A two-electron Si quantum dot in a magnetic field

Two electrons move in a continuous plane with ħω₀ = 0.5 meV of parabolic confinement and a perpendicular field of 1 T. Si is modelled by one band with m* = 0.19, dielectric constant 11.7 and |g*| = 2, taking 1 hartree = 27211.4 meV and μ_B = 0.057884 meV/T as exact. Is the ground state a singlet or a triplet?

Bounds on ε, on energies and on the fields at which levels change order are rounded outwards (lower ones down, upper ones up). Percentages come from the printed bounds.

In meV, ½ħω_c = 0.057884 × 1/0.19 = 0.3046526, ħω = √(0.5² + 0.3046526²) = 0.5855025, and the effective hartree is 27211.4 × 0.19/11.7² = 37.76876. So the relative motion is p² + r²/4 + λ/r with λ = √(37.76876/0.5855025) = 8.031598. If λ/r raises its lowest level of angular momentum m by ε, the energy is 0.5855025(2 + m + ε) − 0.3046526m, less 2 × 0.057884 × 1 = 0.115768 for the triplets of odd m. Only m ≥ 0 can win.

In the free state, Bazley gives ε ≥ min(λ/⟨r⟩, 2), and first order ε ≤ λ⟨r⟩/(2m + 1). The tangent 1/r ≥ 3/2a − r²/2a³ leaves an oscillator.
m | ⟨r⟩ | Bazley | a | tangent | first order
0 | √(π/2) | 2.000 | 2.6 | 4.63361 + 1(√0.08607 − 1), so 3.926 | 10.067
1 | (3/2)√(π/2) | 2.000 | 2.8 | 4.3026 + 2(√0.2683 − 1), so 3.338 | 5.034
2 | (15/8)√(π/2) | 2.000 | 3 | 4.0158 + 3(√0.4051 − 1), so 2.925 | 3.775
3 | (35/16)√(π/2) | 2.000 | 3.3 | 3.6507 + 4(√0.5530 − 1), so 2.625 | 3.146

Now let f be that state times n powers of r. Rayleigh–Ritz gives upper bounds, and the inner projection λ/r ≥ λ|g⟩⟨g|r|g⟩⁻¹⟨g|, on the functions g = (free Hamiltonian − energy)f, gives lower ones.
m | at λ = 0 | simple bounds | n = 8
0 | 1.171 | [3.469, 7.066] | [3.88222, 3.88223]
1 | 1.336 | [3.290, 4.284] | [3.56040, 3.56041]
2 | 1.733 | [3.445, 3.943] | [3.62928, 3.62929]
3 | 1.898 | [3.434, 3.740] | [3.56688, 3.56689]
The tangent at a = 3.5 puts m = 4 above 3.581 even with the Zeeman term, and rises by about 0.16 for each further m. So the ground state is the m = 1 triplet, with the m = 2 singlet 0.06887 to 0.06889 meV higher. Of the listed m, the simple bounds would leave m = 0, 1, 2 and 3 open.

The first five m have these energies at other fields, where a higher m may lie lower.
B (T) | ħω | λ | m = 0 | m = 1 | m = 2 | m = 3 | m = 4
0 | √(0.25 + 0²) = 0.5000 | 8.691 | [3.444, 3.445] | [3.524, 3.525] | [3.735, 3.736] | [4.031, 4.032] | [4.381, 4.382]
0.25 | √(0.25 + 0.076163²) = 0.50577 | 8.642 | [3.474, 3.475] | [3.450, 3.451] | [3.617, 3.618] | [3.812, 3.813] | [4.120, 4.121]
0.5 | √(0.25 + 0.1523263²) = 0.5226885 | 8.501 | [3.562, 3.563] | [3.436, 3.437] | [3.565, 3.566] | [3.667, 3.668] | [3.941, 3.942]
1.5 | √(0.25 + 0.4570²) = 0.6774 | 7.467 | [4.337, 4.338] | [3.826, 3.827] | [3.853, 3.854] | [3.648, 3.649] | [3.860, 3.861]
2 | √(0.25 + 0.6093²) = 0.7882 | 6.922 | [4.870, 4.871] | [4.176, 4.177] | [4.173, 4.174] | [3.841, 3.842] | [4.051, 4.052]
3 | √(0.25 + 0.91396²) = 1.0418 | 6.021 | [6.035, 6.036] | [4.988, 4.989] | [4.952, 4.953] | [4.395, 4.396] | [4.632, 4.633]

These selected pairs of levels provably change order:
m | n | between (T) | width/upper end | time
0 and 1 | 2 | not resolved | – | –
0 and 1 | 3 | 0.01 and 1.10 | 99% | 0.45 s
0 and 1 | 4 | 0.133 and 0.195 | 32% | 0.30 s
0 and 1 | 6 | 0.19130 and 0.19131 | 0.0052% | 0.17 s
1 and 3 | 8 | 1.01602 and 1.01603 | 0.00098% | 0.25 s
1 and 2 | 8 | 1.93925 and 1.93926 | 0.00052% | 0.32 s